Is there a bond in the 4pπ state of LiH³⁺?

An electron in ℝ³ has H = −½Δ − 3/r_A − 1/r_B in atomic units, with A and B fixed R apart. In ξ = (r_A+r_B)/R and η = (r_B−r_A)/R, the level that becomes 4p in the united atom, 4pπ, has axial angular momentum m = 1, 2 nodes in ξ and no node in η. With its energy E(R), does W = E + 3/R have a well, or dip under its limit at infinite R?

Bounds are rounded outwards (lower ones down, upper ones up), with distances after "good to" rounded up. The percentage and the limit on t come from the printed numbers, and are rounded down.

At large R, 4pπ becomes A's n = 4 parabolic state with n₁ = 2, n₂ = 0, at −9/32. There W ≈ −9/32 + 2/R + 4/R² − 8/R³ (uncertified), which repels at long range through the charges 1 and 2 of the fragments.

With E = −2p²/R², 2r_Ar_B(H−E) is the sum of X = −∂(ξ²−1)∂ + 1/(ξ²−1) + p²(ξ²−1) − 4Rξ on ξ > 1 and Y = −∂(1−η²)∂ + 1/(1−η²) + p²(1−η²) − 2Rη on |η| < 1. X's third eigenvalue α and Y's lowest β grow with p and cancel at the level, so 4pπ lies above a trial energy exactly when α + β > 0 there. On Laguerre and Legendre series, X and Y are diagonal plus a sum of squares. Dropping the squares beyond a cut gives exact floors under α and β, and zeroing the coefficients beyond it gives ceilings. At R = 80, cuts at N Laguerre and L Legendre terms give:
N | L | W ≥ | W ≤ | above −9/32?
4 | 10 | −0.3330 | −0.2350 | undecided
4 | 12 | −0.2931 | −0.2478 | undecided
4 | 14 | −0.2670 | −0.2533 | yes
4 | 16 | −0.2579 | −0.2551 | yes
4 | 18 | −0.2560 | −0.2555 | yes
4 | 20 | −0.2557 | −0.2556 | yes

By the virial theorem the product RE falls as R grows, with slope −⟨−½Δ⟩. So a floor under E at R keeps W ≥ −9/32 inwards as far as (RE + 3)/(−9/32). From R = 80:
E(80) ≥ −0.294, so RW ≥ 80×(−0.294) + 3 = −20.52, good to 73.
E(73) ≥ −0.295, so RW ≥ 73×(−0.295) + 3 = −18.535, good to 66.
E(66) ≥ −0.296, so RW ≥ 66×(−0.296) + 3 = −16.536, good to 58.8.
E(58.8) ≥ −0.298, so RW ≥ 58.8×(−0.298) + 3 = −14.5224, good to 51.7.
E(51.7) ≥ −0.3, so RW ≥ 51.7×(−0.3) + 3 = −12.51, good to 44.5.
E(44.5) ≥ −0.302, so RW ≥ 44.5×(−0.302) + 3 = −10.439, good to 37.2.
E(37.2) ≥ −0.306, so RW ≥ 37.2×(−0.306) + 3 = −8.3832, good to 29.9.
E(29.9) ≥ −0.311, so RW ≥ 29.9×(−0.311) + 3 = −6.2989, good to 22.4.
E(22.4) ≥ −0.319, so RW ≥ 22.4×(−0.319) + 3 = −4.1456, good to 14.8.
E(14.8) ≥ −0.334, so RW ≥ 14.8×(−0.334) + 3 = −1.9432, good to 7.
E(7) ≥ −0.37, so RW ≥ 7×(−0.37) + 3 = 0.41, which isn't negative.
These 11 steps (0.1 s) prove W ≥ −9/32 for all R ≤ 80. They exclude neither a well above −9/32 nor one beyond 80. The 2/R alone would allow steps of 2/(9/32) ≈ 7.11; the first is 7, and the shortest but the last 7.

At R = 80, E ≤ −0.29314 lies at least 0.0118 under −9/32, which is at least 31.4% of the repulsion 3/80. Multiplying both charges by t and dividing R by t multiplies E by t² and the repulsion by t³, so 4pπ would dip under its limit for t < 0.314.